Particular solutions in a notched hexagon

The vertices are A(0, 0), B(2, 0), C(4, 1), D(5, 2), E(0, 2) and F(1, 1), anticlockwise. Enclose the lowest eigenvalues of the continuum −∇² with hard walls.

Bounds are rounded outwards (lower ones down, upper ones up), and the relative error ε is rounded up.

In polar coordinates about a corner, with θ = 0 on the next side and continuous across the polygon, write [ν] = J_ν(2.09r) sin νθ. If ν is a multiple of 180°/angle, this vanishes on both adjacent sides. The sum u of the terms below solves −∇²u = 2.09²u exactly, and is fitted to be small on the walls. Every fit starts from an accurate finite-element estimate of the level.

corner | angle | terms | r, θ at (2, 1) | value there
A | 45° | −2.19[4] | 2.236, 26.6° | −0.7711
B | 153.43° | 1.06[1.173] + 0.87[2.346] + 0.28[3.519] | 1.000, 63.4° | 0.6826
C | 161.57° | 0.76[1.114] − 1.47[2.228] − 0.22[3.342] + 0.81[4.456] | 2.000, 135.0° | 0.1926
D | 45° | −3.57[4] | 3.162, 18.4° | −0.8626
E | 45° | 1.88[4] | 2.236, 18.4° | 0.6620
F | 270° | 1.07[2/3] + 0.18[4/3] − 0.91[2] − 0.52[8/3] + 1.95[10/3] + 1.08[4] | 1.000, 135.0° | 1.0966

side | u at its midpoint, corner by corner | proved bound on its size along the side
AB | −0.3163 + 0.9388 − 0.6620 + 0.0307 = −0.0088 | 0.017
BC | −0.407 − 0.766 + 0.280 + 0.875 = −0.018 | 0.021
CD | 0.487 − 0.034 − 0.218 − 0.231 = 0.004 | 0.025
DE | −0.219 + 0.222 + 0.700 − 0.726 = −0.023 | 0.042
EF | 0.3678 − 0.3624 − 0.4190 + 0.4140 = 0.0004 | 0.019
FA | −0.0934 − 0.3829 + 0.7936 − 0.3158 = 0.0015 | 0.012

On the disc of radius 0.85 about (2, 1), the angular mean of u is 1.000 J₀(2.09r), whose square integrates to 1.000²π×0.85²(J₀² + J₁²), with J₀ = 0.354 and J₁ = 0.581 at the rim. So ‖u‖ ≥ 1.02. Then ε = (wall maximum)√area/‖u‖ ≤ 0.042√6.5/1.02 ≤ 0.11, and Moler–Payne puts a level between 2.09²/(1 ± ε), in [3.93, 4.91]. It is λ₁, since finite elements prove λ₂ ≥ 7.59. Longer sums, with the wavenumber refitted, give:

terms | relative error ε | lower | upper | time
24 | 0.017 | 4.20 | 4.35 | 0.4 s
32 | 0.0030 | 4.261 | 4.288 | 0.4 s
40 | 0.00060 | 4.2716 | 4.2768 | 0.4 s
48 | 0.00018 | 4.2734 | 4.2750 | 0.5 s

With one corner left out and all 40 terms placed at the others, ε is 0.50 without F (ν = 2/3), 0.033 without B (ν = 1.173), 0.0077 without C (ν = 1.114), 0.00062 without E (ν = 4), 0.00050 without A (ν = 4) and 0.00028 without D (ν = 4).

Higher levels are enclosed in the same way, and numbered by finite-element bounds on their neighbours.

level | the one before ≤ | the next ≥ | ε, 48 terms | enclosure
2 | 4.28 | 11.6 | 0.00027 | 7.6917 to 7.6960
3 | 7.70 | 12.0 | 0.00056 | 11.854 to 11.869
4 | 11.9 | 16.4 | 0.00014 | 12.2698 to 12.2733